When does the finite-range well r⁴(1 − r³) first bind in four dimensions, ℓ = 0? Pointwise and averaged bounds

Take H = −∇² − g v(r) (ħ = 1, mass ½) in the continuum in four dimensions, with v(r) = r⁴(1 − r³) for r < 1 and v = 0 beyond. Bound states with ℓ = 0 appear at g = g₁, g₂, …. Write the radial function at zero energy as f, and bound g₁ by iterating from f₀ = 1. Compare the start 1 − 2r/3, and the case of ℓ = 1.

Bounds are rounded outwards (lower ones down, upper ones up), and Temple's parameter ρ is rounded down. Errors and gaps come from the printed numbers.

Let h = Gf be the bounded solution of −h″ − 3h′/r = v f on r ≤ 1 with h′(1) = −2h(1), which joins on to the radial function 1/r² outside. G has a positive kernel and eigenvalues 1/gⱼ, so g₁ lies between the extremes of f/Gf for any positive f (Collatz–Wielandt). Put fₙ₊₁ = Gfₙ.

v f₀ = r⁴ − r⁷
f₁ = 1/36 − r⁶/48 + r⁹/99
f₀/f₁ has its minimum 1/(1/36) = 36 at r = 0, and has its maximum 1/(3/176) = 176/3 ≈ 58.667 at r = 1. Indeed f₀ − 36f₁ = r⁶(33 − 16r³)/44 ≥ 0.
v f₁ = r⁴/36 − r⁷/36 − r¹⁰/48 + 49r¹³/1584 − r¹⁶/99
f₂ = 373/570240 − r⁶/1728 + r⁹/3564 + r¹²/8064 − 49r¹⁵/403920 + r¹⁸/35640
f₁/f₂ has its minimum (1/36)/(373/570240) = 15840/373 ≈ 42.466 at r = 0, and has its maximum (3/176)/(81/209440) = 1190/27 ≈ 44.074 at r = 1. Then f₃ is found in the same way, but not written out.

G is symmetric, so aᵢ₊ⱼ = ∫₀¹ r³ v fᵢ fⱼ dr depends only on i + j, and each aₖ/aₖ₊₁ is a Rayleigh quotient above g₁.
a₀ = 1/8 − 1/11 = 3/88 ≈ 0.03409091
a₁ = 1/288 − 1/396 − 1/672 + 49/26928 − 1/1980 = 81/104720 ≈ 0.0007734912, a₀/a₁ = 1190/27 ≈ 44.07407
a₂ ≈ 0.0000177921776, a₁/a₂ = 18313152/421247 ≈ 43.47367
a₃ ≈ 4.09739124×10⁻⁷, a₂/a₃ = 320147720/7372737 ≈ 43.42318
a₄ ≈ 9.43698889×10⁻⁹, a₃/a₄ ≈ 43.41842

Temple's inequality needs a number ρ ≤ g₂. Here Tr G = ∫₀¹ r v dr/2 = 1/36 ≈ 0.027778, so g₁ ≤ a₁/a₂ ≤ 43.48 gives g₂ ≥ 1/(1/36 − 1/43.48) ≥ 209. With ρ = 209, g₁ ≥ (ρaₖ₊₁ − aₖ)/(ρaₖ₊₂ − aₖ₊₁) if the numerator is positive, and k = 0 gives about 0.127569/0.00294507. The row for fₙ gives the extremes of fₙ₋₁/fₙ, and then Temple's lower and Rayleigh's upper bound from the unrounded moments up to a₂ₙ, each pair with its relative gap.

iterate | least ratio | greatest | gap/g₁ | Temple | Rayleigh | gap/g₁
f₁ | 36.0 | 58.7 | 52% | 43.31 | 43.474 | 0.38%
f₂ | 42.46 | 44.08 | 3.7% | 43.41716 | 43.41842 | 0.0029%
f₃ | 43.31 | 43.474 | 0.38% | 43.4178952 | 43.4179073 | 0.000028%

A validated node count gives 43.41790222 < g₁ < 43.41790224, and g₂ ≈ 438.8. Measured from the middle of that interval, the last step divided the least ratio's error by 8.9 and Rayleigh's by 100. Knowing g₂ ≥ 438 would raise Temple's bound at f₂ to 43.4178930, and cut its error from 0.0017% to 0.000021%.

Starting instead from f₀ = 1 − 2r/3:
v f₀ = r⁴ − 2r⁵/3 − r⁷ + 2r⁸/3
f₁ = 17/1260 − r⁶/48 + 2r⁷/189 + r⁹/99 − r¹⁰/180
f₀/f₁ has an interior minimum just above 42.1 at r ≈ 0.86, and has its maximum 1/(17/1260) = 1260/17 ≈ 74.118 at r = 0.
v f₁ = 17r⁴/1260 − 17r⁷/1260 − r¹⁰/48 + 2r¹¹/189 + 49r¹³/1584 − 61r¹⁴/3780 − r¹⁶/99 + r¹⁷/180
f₂ = 21563/70424640 − 17r⁶/60480 + 17r⁹/124740 + r¹²/8064 − 2r¹³/36855 − 49r¹⁵/403920 + 61r¹⁶/1088640 + r¹⁸/35640 − r¹⁹/71820
f₁/f₂ has its minimum (37/4752)/(229/1272348) = 39627/916 ≈ 43.261 at r = 1, and has its maximum (17/1260)/(21563/70424640) = 6651216/150941 ≈ 44.065 at r = 0.
a₀ = 1/8 − 4/27 + 2/45 − 1/11 + 1/9 − 4/117 = 1129/154440 ≈ 0.007310282
a₁ = 81203/483492240 ≈ 0.0001679510, a₀/a₁ = 45948042/1055639 ≈ 43.52628
a₂ ≈ 3.8674805×10⁻⁶, a₁/a₂ ≈ 43.42646
So a₁/a₂ gives g₁ ≤ 43.4265, an error of 0.020% instead of 0.13%, and f₁/f₂ lies between 43.26 and 44.07, a gap of 1.9% instead of 3.7%.

For ℓ = 1, the radial function is r f, −h″ − 5h′/r = v f with h′(1) = −4h(1), and aᵢ₊ⱼ = ∫₀¹ r⁵ v fᵢ fⱼ dr. From f₀ = 1:
v f₀ = r⁴ − r⁷
f₁ = 1/72 − r⁶/60 + r⁹/117
f₀/f₁ has its minimum 1/(1/72) = 72 at r = 0, and has its maximum 1/(3/520) = 520/3 ≈ 173.33 at r = 1. Indeed f₀ − 72f₁ = 2r⁶(39 − 20r³)/65 ≥ 0.
v f₁ = r⁴/72 − r⁷/72 − r¹⁰/60 + 59r¹³/2340 − r¹⁶/117
f₂ = 31/210600 − r⁶/4320 + r⁹/8424 + r¹²/11520 − 59r¹⁵/666900 + r¹⁸/46332
f₁/f₂ has its minimum (1/72)/(31/210600) = 2925/31 ≈ 94.355 at r = 0, and has its maximum (3/520)/(189/3477760) = 6688/63 ≈ 106.16 at r = 1.
a₀ = 1/10 − 1/13 = 3/130 ≈ 0.02307692
a₁ = 1/720 − 1/936 − 1/960 + 59/44460 − 1/2574 = 189/869440 ≈ 0.0002173813, a₀/a₁ = 6688/63 ≈ 106.1587
a₂ ≈ 2.1334345×10⁻⁶, a₁/a₂ = 1410500/13843 ≈ 101.8927
a₃ ≈ 2.1063474×10⁻⁸, a₂/a₃ = 975211664/9628299 ≈ 101.2860
a₄ ≈ 2.0816595×10⁻¹⁰, a₃/a₄ ≈ 101.1860
Tr G = 1/72 ≈ 0.013889 and g₁ ≤ a₁/a₂ ≤ 101.9 allow ρ = 245. Temple's quotient at f₂ is about (3.02712×10⁻⁶)/(2.99372×10⁻⁸), so the moments give 101.115 ≤ g₁ ≤ 101.186, while f₁/f₂ lies between 94.3 and 106.2. These gaps are 0.070% and 12% of the node count's g₁ ≈ 101.17.